Two-electron density-matrix bounds for the tetrazolide ion (CHN₄⁻) with C–H at 1.8 Å, (12e, 11o)

The model geometry is planar C2v, with these bond lengths in Å: C–N1, C–N4 1.33; N1–N2, N3–N4 1.33; N2–N3 1.30; C–H 1.08. Angle: N4–C–N1 112°. From there C–H is set to 1.8 Å, the pieces moving rigidly. H is the Coulomb Hamiltonian of 12 electrons in the 11 natural orbitals of a ¹A₁ CASSCF/6-31G solution, with 12 inner orbitals (7 a₁, 5 b₂) kept full. This finite model is defined by its integrals in double precision, and its lower bounds say nothing about the continuum.

Orbitals (C2v labels; main atomic weights):
1 (a₁): σ(C–N); N1/N4 2p 51%, C 2s 36%
2 (b₂): σ(C–N); N1/N4 2p 57%, C 2p 37%
3 (b₁): π(C–N, N–N); N2/N3 2p 44%, N1/N4 2p 37%
4 (a₂): π(N1–N2, N3–N4); N1/N4 2p 74%, N2/N3 2p 25%
5 (b₁): π(C–N, N–N); N2/N3 2p 51%, C 2p 36%
6 (a₁): σ(C–H); H 1s 52%, C 2p 34%
7 (a₁): σ*(C–H); H 1s 48%, C 2p 30%
8 (a₂): π*(N–N); N2/N3 2p 74%, N1/N4 2p 26%
9 (b₁): π*(C–N); N1/N4 2p 50%, C 2p 46%
10 (a₁): σ*(C–N); N1/N4 2p 36%, C 2s 29%, C 2p 22%
11 (b₂): σ*(C–N); C 2p 49%, N1/N4 2p 28%

The determinant Φ with occupations |22222200000⟩ lies at −255.9018 hartree. E is H's lowest singlet eigenvalue, in millihartree (mEh) from there, and −E will be called the correlation energy. How closely does each positivity condition bound E, and what does it forbid?

Energy bounds are rounded outwards (lower ones down, upper ones up). The gaps and percentages that follow come from the printed numbers, and are rounded down where marked ≥.

⟨H⟩ is linear in the one- and two-electron density matrices (the moments), so its minimum under conditions that every state obeys is a lower bound, here certified in interval arithmetic. The minimizing moments are called the optimum. With annihilators a, occupations n = a†a and their total N, ⟨B†B⟩ ≥ 0 for any linear combination B of monomials aa (D), a†a† (Q) or a†a (G). For aaa (T1) or a†aa (T2), the three-electron terms cancel in ⟨B†B + BB†⟩ ≥ 0. The moments are spin-invariant, and obey the sum rules ⟨X(N − 12)⟩ = ⟨XS_z⟩ = 0 for X = 1 or a†a. So the 12 electrons form 21 singlet and 45 triplet pairs, and the 10 holes 15 and 30. The 1,033 distinct moments fill blocks of these sizes.
operators | A₁ | A₂ | B₁ | B₂
D, Q, spin 0 | 22 | 14 | 16 | 14
D, Q, spin 1 | 11 | 14 | 16 | 14
G, spin 0 | 33 | 28 | 32 | 28
G, spin 1 | 33 | 28 | 32 | 28
T1, spin 1/2 | 112 | 108 | 112 | 108
T1, spin 3/2 | 36 | 44 | 41 | 44
T2, spin 1/2 | 340 | 326 | 339 | 326
T2, spin 3/2 | 148 | 152 | 153 | 152

H couples Φ by V = 170 mEh to a function with occupations |22222020000⟩ that lies Δ = 590 above it, so those two alone reach about Δ/2 − √(V² + Δ²/4) = −45. Full CI (15,416 ¹A₁ functions) gives a state Ψ with the leading weights |22222200000⟩ 0.841, |22222020000⟩ 0.056, |22220202000⟩ 0.011, |22202202000⟩ 0.0076, |22112201100⟩ 0.0075, |22121202000⟩ 0.0070 and occupations 1.982, 1.971, 1.965, 1.947, 1.932, 1.866, 0.136, 0.083, 0.073, 0.024, 0.022. Ψ proves E ≤ −190.596 and is numerically exact, so a lower bound's gap to that is its own slack. Among cheaper upper bounds, CISD (137 functions) gives −169, CISDT (889 functions) gives −172.0 and CISDTQ (3,453 functions) gives −189.46.

In the ladder, Pauli caps each spin orbital at one electron. An eigenvalue is the least value of a condition's mean square over B with coefficients of norm 1, and the last column has those below −10⁻⁵ of the next two conditions, at each optimum.
conditions | E ≥ | gap | gap over −E | seconds | eigenvalues
D | −9394 | 9203.404 | 4829% | 0.6 | Q −5.0, G −30
D+Pauli | −7221 | 7030.404 | 3689% | 0.5 | Q −1.0, G −9.9
DQ | −2077 | 1886.404 | 990% | 0.6 | G −3.2, T1 −0.49
DG | −254.1 | 63.504 | 33% | 0.8 | Q −0.069, T1 −0.067
DQG | −233.5 | 42.904 | 23% | 0.8 | T1 −0.020, T2 −0.030
DQG+T1 | −208.16 | 17.564 | 9.2% | 4.0 | T2 −0.0097
DQG+T2 | −192.422 | 1.826 | 0.96% | 25 | T1 −0.00057
DQG+T1+T2 | −192.343 | 1.747 | 0.92% | 26 | –

D alone lets orbital 2 [σ(C–N)] hold 5.64 electrons, and Pauli closes 24% of the D gap.

The D+Pauli optimum violates Q, for example on orbital 2 [σ(C–N)]. For B = a†₂↑a†₂↓, B†B = (1−n₂↑)(1−n₂↓) = 1 − n₂↑ − n₂↓ + n₂↑n₂↓ has the mean 0.005 in Ψ, but −0.974 in that optimum. In all, Q closes 73% of the D+Pauli gap. Imposing this inequality alone gives E ≥ −7177, or 0.9% of the gain from Q.

The DQ optimum violates G, for example on orbitals 6 [σ(C–H)], 7 [σ*(C–H)] and 10 [σ*(C–N)]. Take B₁ = a†₇↑a₁₀↓ and B₂ = a†₆↑a₁₀↓.
rounded mean of | Ψ | DQ
B₁†B₁ = (1−n₇↑)n₁₀↓ = n₁₀↓ − n₇↑n₁₀↓ | 0.011 | −0.117
B₂†B₂ = (1−n₆↑)n₁₀↓ = n₁₀↓ − n₆↑n₁₀↓ | 0.001 | −0.198
B₁†B₂ = −n₁₀↓a†₆↑a₇↑ | 0.000 | −0.551
The last column's −0.198 for B₂ is already impossible, and the cross term makes it worse. For B = B₁ + B₂, ⟨B†B⟩ = −0.117 − 0.198 − 2×0.551 = −1.417, against 0.012 in Ψ. In all, G closes 98% of the DQ gap. Imposing this 2×2 block alone gives E ≥ −2010, or 3.6% of the gain from G. All of G on these 3 orbitals gives E ≥ −1962, or 6.2% of that gain.

The DG optimum violates Q, for example on orbitals 4 [π(N1–N2, N3–N4)], 5 [π(C–N, N–N)] and 8 [π*(N–N)]. Take B₁ = a†₈↑a†₈↓, B₂ = a†₅↑a†₅↓ and B₃ = a†₄↑a†₄↓.
rounded mean of | Ψ | DG
B₁†B₁ = (1−n₈↑)(1−n₈↓) = 1 − n₈↑ − n₈↓ + n₈↑n₈↓ | 0.949 | 0.932
B₂†B₂ = (1−n₅↑)(1−n₅↓) = 1 − n₅↑ − n₅↓ + n₅↑n₅↓ | 0.018 | 0.036
B₃†B₃ = (1−n₄↑)(1−n₄↓) = 1 − n₄↑ − n₄↓ + n₄↑n₄↓ | 0.015 | 0.030
B₁†B₂ = a₈↓a₈↑a†₅↑a†₅↓ = a†₅↑a†₅↓a₈↓a₈↑ | −0.108 | −0.139
B₁†B₃ = a₈↓a₈↑a†₄↑a†₄↓ = a†₄↑a†₄↓a₈↓a₈↑ | −0.090 | −0.149
B₂†B₃ = a₅↓a₅↑a†₄↑a†₄↓ = a†₄↑a†₄↓a₅↓a₅↑ | 0.015 | −0.023
For B = B₁ + 3B₂ + 3B₃, the last column gives ⟨B†B⟩ = 0.932 + 9×0.036 + 9×0.030 − 6×0.139 − 6×0.149 − 18×0.023 = −0.616, against 0.328 in Ψ. In all, Q closes 32% of the DG gap. Imposing this 3×3 block alone gives E ≥ −253.4, or 3.4% of the gain from Q. All of Q on these 3 orbitals gives E ≥ −253.3, or 3.9% of that gain.

The DQG optimum violates T1, for example on orbitals 6 [σ(C–H)] and 7 [σ*(C–H)]. For B = a₇↓a₇↑a₆↑ (braces are anticommutators), {B†, B} = n₆↑n₇↑n₇↓ + (1−n₆↑)(1−n₇↑)(1−n₇↓) = 1 − n₆↑ − n₇↑ − n₇↓ + n₆↑n₇↑ + n₆↑n₇↓ + n₇↑n₇↓ has the mean 0.001 in Ψ, but −0.006 in that optimum. In all, T1 closes 59% of the DQG gap. Imposing this inequality alone gives E ≥ −233.1, or 1.6% of the gain from T1. All of T1 on these 2 orbitals gives E ≥ −233.0, or 2.0% of that gain.

The DQG optimum violates T2, for example on orbitals 3, 5 [π(C–N, N–N)], 8 [π*(N–N)] and 9 [π*(C–N)]. Take B₁ = a†₉↓a₈↓a₃↑ and B₂ = a†₉↓a₈↓a₅↑.
rounded mean of | Ψ | DQG
{B₁†, B₁} = n₃↑n₈↓(1−n₉↓) + (1−n₃↑)(1−n₈↓)n₉↓ = n₉↓ + n₃↑n₈↓ − n₃↑n₉↓ − n₈↓n₉↓ | 0.035 | 0.021
{B₂†, B₂} = n₅↑n₈↓(1−n₉↓) + (1−n₅↑)(1−n₈↓)n₉↓ | 0.031 | 0.012
{B₁†, B₂} = [n₈↓(1−n₉↓) − (1−n₈↓)n₉↓]a†₃↑a₅↑ = (n₈↓ − n₉↓)a†₃↑a₅↑ | −0.018 | −0.022
In the last column the cross term's size exceeds the Cauchy–Schwarz limit √(0.021×0.012) = 0.016. For B = B₁ + B₂, ⟨B†B + BB†⟩ = 0.021 + 0.012 − 2×0.022 = −0.011, against 0.030 in Ψ. In all, T2 closes 96% of the DQG gap. Imposing this 2×2 block alone gives E ≥ −233.3, or 0.5% of the gain from T2. All of T2 on these 4 orbitals gives E ≥ −232.3, or 2.9% of that gain.

The DQG+T1 optimum violates T2, for example on orbitals 5 [π(C–N, N–N)], 6 [σ(C–H)] and 8 [π*(N–N)]. Take B₁ = a†₈↓a₈↑a₅↑ and B₂ = a†₆↓a₆↑a₅↑.
rounded mean of | Ψ | DQG+T1
{B₁†, B₁} = n₅↑n₈↑(1−n₈↓) + (1−n₅↑)(1−n₈↑)n₈↓ = n₈↓ + n₅↑n₈↑ − n₅↑n₈↓ − n₈↑n₈↓ | 0.0055 | 0.0037
{B₂†, B₂} = n₅↑n₆↑(1−n₆↓) + (1−n₅↑)(1−n₆↑)n₆↓ | 0.0023 | 0.0004
{B₁†, B₂} = [n₅↑ + (1−n₅↑)]a†₆↓a†₈↑a₈↓a₆↑ = a†₆↓a†₈↑a₈↓a₆↑ | 0.0000 | 0.0021
In the last column the cross term's size exceeds the Cauchy–Schwarz limit √(0.0037×0.0004) = 0.0012. For B = B₁ − 2B₂, ⟨B†B + BB†⟩ = 0.0037 + 4×0.0004 − 4×0.0021 = −0.0031, against 0.0147 in Ψ. In all, T2 closes 90% of the DQG+T1 gap. Imposing this 2×2 block alone gains next to nothing. All of T2 on these 3 orbitals gains next to nothing.

The optima's moments, here and above, are uncertified. In this selection, n with no arrow counts both spins, and S is an orbital's spin.
rounded mean of | Ψ | DQG+T1+T2 | DQG+T1 | DQG | DQ
n₁ | 1.982 | 1.981 | 1.978 | 1.972 | 1.319
n₂ | 1.971 | 1.970 | 1.963 | 1.965 | 1.208
n₃ | 1.965 | 1.964 | 1.960 | 1.953 | 1.234
n₄ | 1.947 | 1.944 | 1.939 | 1.915 | 1.126
n₅ | 1.932 | 1.929 | 1.914 | 1.899 | 1.156
n₆ | 1.866 | 1.865 | 1.861 | 1.856 | 1.287
n₇ | 0.136 | 0.138 | 0.159 | 0.191 | 1.088
n₈ | 0.083 | 0.086 | 0.095 | 0.095 | 1.011
n₉ | 0.073 | 0.076 | 0.078 | 0.091 | 0.941
n₁₀ | 0.024 | 0.025 | 0.028 | 0.032 | 0.836
n₁₁ | 0.022 | 0.022 | 0.024 | 0.031 | 0.792
a†₇↑a†₇↓a₆↓a₆↑ | −0.240 | −0.240 | −0.241 | −0.239 | −0.048
a†₈↑a†₈↓a₅↓a₅↑ | −0.108 | −0.108 | −0.113 | −0.128 | 0.031
a†₈↑a†₈↓a₄↓a₄↑ | −0.090 | −0.091 | −0.101 | −0.117 | 0.010
S₄·S₉ | −0.009 | −0.009 | −0.010 | −0.006 | −0.054
S₃·S₅ | −0.009 | −0.009 | −0.008 | −0.013 | 0.198

So −192.343 ≤ E ≤ −190.596. CISD provably holds at least 169/233.5 ≥ 72.3% of the correlation energy by DQG, and 169/192.343 ≥ 87.8% by DQG+T1+T2.